Delsarte–Yudin bounds for 94 particles on the sphere S² with the long-range repulsion −√r

N = 94 classical particles lie on the unit sphere in ℝ³, and r is the chord between two. The energy E sums −√r over all 4371 pairs, and E₀ is its minimum.

Bounds are rounded outwards (lower ones down, upper ones up). Gaps come from the printed bounds, and shares of the gap are rounded so that they add up.

With t = x·y = 1 − r²/2, a pair has f(t) = −(2 − 2t)^(1/4). The zonal polynomials of S² are P₁ = t, P₂ = (3t² − 1)/2, P₃ = (5t³ − 3t)/2, P₄ = (35t⁴ − 30t² + 3)/8, P₅ = (63t⁵ − 70t³ + 15t)/8, P₆ = (231t⁶ − 315t⁴ + 105t² − 5)/16, … By the addition theorem, each structure factor S_k = 1 + (1/47) Σ_pairs P_k(t) is a sum of squares. For h = Σ c_k P_k,
E = 4418 c₀ − 47 h(1) + Σ_pairs (f − h) + 47 Σ_(k≥1) c_k S_k,
so E₀ ≥ 4418 c₀ − 47 h(1) if h ≤ f and c₁, c₂, … ≥ 0.

Where should h touch f? The uniform moments are ⟨t^j⟩ = 0, 1/3, 0, 1/5, 0, 1/7, 0, 1/9, 0, … If S₁ to S_m vanished, a particle's 93 partners would have Σ t^j = 94⟨t^j⟩ − 1 = −1, 91/3, −1, 89/5, −1, 87/7, −1, 85/9, −1, … up to j = m. Rule m, the Gauss or Radau quadrature for these sums, puts w partners at each root t of a polynomial. As f's derivatives are nonnegative, its Hermite interpolant there is an h ≤ f. Each has c_k ≥ 0, and proves E₀ ≥ 47 Σ w f. The last column is the rule's own 1 + Σ w P_(m+1)(t), which no real configuration can make negative. The table skips some m, and its entries are calculated from the unrounded t and w.
m | polynomial | t (w) | f(t) | lower bound | S_(m+1)
1 | 93t + 1 | −0.011 (93) | −1.192 | −5212 | −45
2 | (t + 1)(69t − 22) | −1 (23.24), 0.319 (69.76) | −1.414, −1.080 | −5087 | −50
3 | 135t² + 3t − 44 | −0.582 (46.47), 0.560 (46.53) | −1.334, −0.9686 | −5031.3 | −35
4 | (t + 1)(110t² − 41t − 22) | −1 (10.32), −0.298 (47.62), 0.671 (35.06) | −1.414, −1.269, −0.9008 | −5011.3 | −37
5 | 425t³ + 15t² − 249t − 3 | −0.777 (25.8), −0.012 (41.28), 0.754 (25.92) | −1.373, −1.193, −0.8374 | −4999.3 | −28
7 | 1365t⁴ + 70t³ − 1140t² − 30t + 111 | −0.863 (16.13), −0.349 (30.24), 0.322 (30.26), 0.838 (16.36) | −1.389, −1.282, −1.079, −0.7542 | −4989.73 | −24
12 | degree 7 | −1 (1.88), −0.857 (11), −0.548 (17.52), −0.136 (20.57), 0.298 (19.58), 0.670 (14.81), 0.911 (7.63) | −1.414, −1.388, −1.327, −1.228, −1.088, −0.9014, −0.6497 | −4984.500 | −17
16 | degree 9 | −1 (1.08), −0.917 (6.45), …, 0.493 (13.5), 0.748 (10.27), 0.923 (6.03) | −1.414, −1.399, …, −1.004, −0.8426, −0.6269 | −4984.1054 | −3.7
17 | degree 9 | −0.975 (3.01), −0.868 (6.99), …, 0.500 (13.17), 0.750 (10.13), 0.923 (6) | −1.410, −1.390, …, −1.000, −0.8411, −0.6265 | −4984.1018 | 8.8
At m = 18, the rule has a root outside (−1, 1). Rule 17 has S₁₉ = 17, S₂₀ = −8.7, S₂₁ = −3.7, S₂₂ = 2.0, S₂₃ = −1.9.

For an explicit h of degree 5, round the nodes to −0.8, −0.8, 0, 0, 0.8, 0.8 (doubled where h is tangent). Calculated unrounded and shown to 4 decimals, f's divided differences are
order 0: −1.3774, −1.3774, −1.1892, −1.1892, −0.7953, −0.7953
order 1: 0.1913, 0.2353, 0.2973, 0.4924, 0.9941
order 2: 0.055, 0.0775, 0.2439, 0.6271
order 3: 0.0281, 0.104, 0.479
order 4: 0.0474, 0.2344
order 5: 0.1168
h = −1.3774 + 0.1913(t + 0.8) + 0.055(t + 0.8)² + 0.0281(t + 0.8)²t + 0.0474(t + 0.8)²t² + 0.1168(t + 0.8)²t²(t − 0.8)
= −1.1892 + 0.2973t + 0.0705t² + 0.0292t³ + 0.1409t⁴ + 0.1168t⁵
= −1.1375 + 0.3649 P₁ + 0.1275 P₂ + 0.0636 P₃ + 0.0322 P₄ + 0.0148 P₅.
Here f − h = (t + 0.8)²t²(t − 0.8)² f⁽⁶⁾(ξ)/720 ≥ 0, h(1) = −0.53 and E₀ ≥ −5001.

Rule 17 violates S₂₀ ≥ 0. Linear programs go further, with h ≤ f proved in interval arithmetic.
degree | k > 17 held at S_k ≈ 0 | nearest shells t (w) with w ≥ 0.01, uncertified | lower bound | next S_k ≤ −0.002 (k ≤ 44) | seconds
20 | 20 | 0.501 (13.11), 0.75 (10.11), 0.923 (6) | −4984.1014 | S₂₁ = −12 | 0.1
21 | 20, 21 | 0.504 (12.9), 0.751 (10.06), 0.923 (5.99) | −4984.1006 | S₂₂ = −11 | 0.1
22 | 20, 21, 22 | 0.51 (12.37), 0.751 (9.97), 0.923 (5.98) | −4984.0996 | S₂₃ = −10 | 0.1
23 | 20, 21, 22, 23 | 0.524 (10.72), 0.753 (9.82), 0.923 (5.97) | −4984.0983 | S₂₄ = −9.0 | 0.1
44 | 19, 20, 21, 22, 23, 24, 25, 26, 27, 28, 29, 33, 34, 35, 39, 40, 41, 42, 43, 44 | 0.709 (5.38), 0.776 (5.51), 0.924 (5.86) | −4984.0911 | – | 0.3

The best of 1000 numerical descents has, numerically, the point group D2, 24 kinds of site and the Delaunay coordinations 5 (×12), 6 (×82), with t from −1 to 0.933. Its verified energy gives −4984.0911 ≤ E₀ ≤ −4984.0569. Random positions average −4945.22, so the correlation energy (the amount that the upper bound saves) is 38.84. Relative to the correlation energy, the gap is 587% at degree 1, 265% at 2, 122% at 3, 70% at 4, 39% at 5, 15% at 7, 1.1% at 12, 0.12% at 16, 0.12% at 17, 0.11% at 20, 0.11% at 21, 0.11% at 22, 0.11% at 23 and 0.088% at 44.

Of the remaining gap of 0.0342, Σ (f − h) supplies 42.8% (all shares are uncertified, and from unrounded values). Here the trial's pairs are assigned to the relaxed optimum's nearest shell in t, for the first 7 of 19:
r | partners, relaxed | partners, trial | share of gap
0.391 | 5.86 | 5.87 | 37.9%
0.669 | 5.51 | 5.36 | 3.6%
0.763 | 5.38 | 5.83 | 0.4%
0.990 | 8.87 | 6.81 | 0.1%
1.055 | 2.63 | 4.43 | under 0.1%
1.123 | 3.13 | 4.13 | under 0.1%
1.275 | 9.67 | 6.89 | under 0.1%
The S_k supply 57.2%, with 23.4% from those that the next table leaves out. Forbidding P_k at degree 44 adds the last column to the relative gap. A 0 means zero within the solvers' tolerance.
k | c_k | relaxed S_k | trial S_k | share of gap | loss
1 | 0.375 | 0 | 0 | 0% | 2300%
2 | 0.141 | 0 | 3.5×10⁻⁷ | under 0.1% | 484%
12 | 0.00210 | 0 | 0.020 | 5.7% | 1.5%
13 | 0.00119 | 0 | 0.049 | 8.0% | 0.85%
15 | 0.000251 | 0 | 0.034 | 1.2% | 0.19%
16 | 7.02×10⁻⁵ | 0 | 0.35 | 3.4% | 0.035%
17 | 0 | 0.91 | 3.9 | 0% | 0
18 | 0 | 14 | 8.4 | 0% | 0
19 | 2.86×10⁻⁵ | 0 | 1.2 | 4.7% | 0.0015%
20 | 6.66×10⁻⁵ | 0 | 0.25 | 2.3% | 0.014%
21 | 9.37×10⁻⁵ | 0 | 0.66 | 8.5% | 0.013%

No slack term can exceed the gap, so a ground state has every r ≥ 0.17 (by interval bounds on the last f − h; the trial's least is 0.365) and S₁ ≤ 0.0342/(47c₁) ≤ 0.0020, or |Σx| ≤ 0.44.